Lower bounds from smaller clusters, for p p K⁻ μ⁻ μ⁻

Five point charges move in continuous three-dimensional space, with H = Σ pᵢ²/2mᵢ + Σᵢ<ⱼ qᵢqⱼ/rᵢⱼ and ħ = 1. Particles 1 to 5 are p, p, K⁻, μ⁻, μ⁻, with charges +1, +1, −1, −1, −1 and masses 8.88, 8.88, 4.672, 1, 1 in muon masses, so that energies are in muonic hartree. Only Coulomb forces act, and nothing decays. E is the bottom of the spectrum, at zero total momentum, with identical particles symmetric in space. Labels such as 13 name groups of particles. Bound E by splitting H.

Bounds are rounded outwards (lower ones down, upper ones up). Gaps, and percentages of them, come from the printed numbers.

If H is split into pieces, E is at least the sum of their ground energies. An attraction −g/r with kinetic energy νk²/2, where the momentum k is conjugate to the separation, has the ground energy −g²/(2ν). An isolated pair has ν = 1/mᵢ + 1/mⱼ:
attracting pairs | g | ν | energy alone
13, 23 | 1 | 1/8.88 + 1/4.672 | −1.531
14, 15, 24, 25 | 1 | 1/8.88 + 1 | −0.4494

Drop the repulsions (12, 34, 35, 45) and divide each particle's kinetic energy equally among its attractions. Rounded down, the pairs get ν₁₃ = ν₂₃ = 0.1445; ν₁₄ = ν₁₅ = ν₂₄ = ν₂₅ = 0.5375, so E ≥ −½[2 × 1/0.1445 + 4 × 1/0.5375] ≥ −10.6414. Better, particle 1 gives all to 13; 2 gives all to 23; 3 gives 0.5 to 13 and 0.5 to 23; 4 gives 0.5 to 14 and 0.5 to 24; 5 gives 0.5 to 15 and 0.5 to 25. Then ν₁₃ = ν₂₃ = 0.2196; ν₁₄ = ν₁₅ = ν₂₄ = ν₂₅ = 0.5, and E ≥ −½[2 × 1/0.2196 + 4 × 1/0.5] ≥ −8.5538.

At zero total momentum p₁ can be eliminated, and any combination Σcₙpₙ with cⱼ − cᵢ = 1 (and c₁ = 0) is conjugate to the separation of i and j. A semidefinite program picks
k₁₃ = 0.591p₂ + p₃ + 0.386p₄ + 0.386p₅, ν₁₃ = 0.271
k₁₄ = 0.122p₂ + 0.08p₃ + p₄ + 0.084p₅, ν₁₄ = 0.595
k₁₅ = 0.122p₂ + 0.08p₃ + 0.084p₄ + p₅, ν₁₅ = 0.595
k₂₃ = −0.591p₂ + 0.409p₃ − 0.205p₄ − 0.205p₅, ν₂₃ = 0.271
k₂₄ = −0.122p₂ − 0.042p₃ + 0.878p₄ − 0.038p₅, ν₂₄ = 0.595
k₂₅ = −0.122p₂ − 0.042p₃ − 0.038p₄ + 0.878p₅, ν₂₅ = 0.595
To three decimals, Σνk² is 0.225p₂² + 0.326p₃² + 1.111p₄² + 1.111p₅² + 0.225p₂·p₃ + 0.225p₂·p₄ + 0.225p₂·p₅ + 0.225p₃·p₄ + 0.225p₃·p₅ + 0.224p₄·p₅, and twice the kinetic energy is 0.225p₂² + 0.327p₃² + 1.113p₄² + 1.113p₅² + 0.225p₂·p₃ + 0.225p₂·p₄ + 0.225p₂·p₅ + 0.225p₃·p₄ + 0.225p₃·p₅ + 0.225p₄·p₅. Unrounded, the latter minus the former is positive semidefinite. So E ≥ −½[2 × 1/0.271 + 4 × 1/0.595] ≥ −7.0514.

A triple can also keep part of a repulsion. Each takes a positive part of the kinetic form, which fixes its three ν (rounded here, with their shares of the isolated values; the rest of each is spent in triples that lack that pair). Its energy is at least inf (hφ)/φ for its Hamiltonian h and any φ > 0 (Barta). Here log φ is a polynomial of 255 terms in compactified distances, and Bernstein expansions verify the infimum. With optimized shares:
134 (and likewise 135, 234, 235): potential −0.21/r₁₃ − 0.5/r₁₄ + 0.5/r₃₄, with ν₁₃ = 0.06363 (19%), ν₁₄ = 0.36072 (32%), ν₃₄ = 0.12135 (10%). Its pair 13 alone would have −0.3465, and the triple is above −0.35189.
145 (and likewise 245): potential −0.38/r₁₄ − 0.38/r₁₅ + 0.5/r₄₅, with ν₁₄ = 0.2667 (24%), ν₁₅ = 0.2667 (24%), ν₄₅ = 0.2554 (13%). Its pair 14 alone would have −0.2707, and the triple is above −0.27114.
123: potential −0.58/r₁₃ − 0.58/r₂₃ + 0.7/r₁₂, with ν₁₃ = 0.1913 (59%), ν₂₃ = 0.1913 (59%), ν₁₂ = 0.0025 (1.1%). Its pair 13 alone would have −0.8792, and the triple is above −0.88408.
124 (and likewise 125): potential −0.12/r₁₄ − 0.12/r₂₄ + 0.15/r₁₂, with ν₁₄ = 0.1156 (10%), ν₂₄ = 0.1156 (10%), ν₁₂ < 0.0001. Its pair 14 alone would have −0.06228, and the triple is above −0.06240.
So E ≥ −4 × 0.35189 − 2 × 0.27114 − 0.88408 − 2 × 0.06240 ≥ −2.9588.

From above, 300 correlated Gaussians give E ≤ −2.1009, in ball arithmetic. Relative to that energy:
pieces | E ≥ | gap | seconds
pairs, equal shares | −10.6414 | 407% | –
pairs, tuned shares | −8.5538 | 307% | –
pairs, mixed momenta | −7.0514 | 236% | 0.03
triples | −2.9588 | 41% | 78
Thus −2.9588 ≤ E ≤ −2.1009, from the row for triples. Triples close 83% of the gap that pairs leave.

The rest is uncertified. The triples' own trial energies add up to −2.9315, so up to about 3.2% of their gap comes from bounding them, and the rest from the splitting. With the repulsions dropped, the best triples would give about −6.82. In the Gaussian state the repulsion is 1.06 (12), 1.02 (34, 35) and 0.288 (45), or 48% of the pairs' gap of 4.9505. Each triple's mean in that state exceeds its bound. The last column is the loss, relative to |E|, of the best splitting without that triple and its copies.
triple | mean | excess, over all copies | loss without it
134 (×4) | −0.25534 | 0.38620 | 47%
145 (×2) | −0.17234 | 0.19760 | 9.9%
123 | −0.82961 | 0.05447 | 44%
124 (×2) | 0.04734 | 0.21948 | 5.2%

The relaxations' optimal ⟨1/r⟩, beside the Gaussian state's:
pairs | coupling | pairs' optimum | triples' optimum | Gaussians
12 | +1 | dropped | 0.32 | 1.06
13, 23 | −1 | 3.69 | 1.7 | 2.14
14, 15, 24, 25 | −1 | 1.68 | 0.71 | 0.572
34, 35 | +1 | dropped | 0.042 | 0.512
45 | +1 | dropped | under 0.01 | 0.288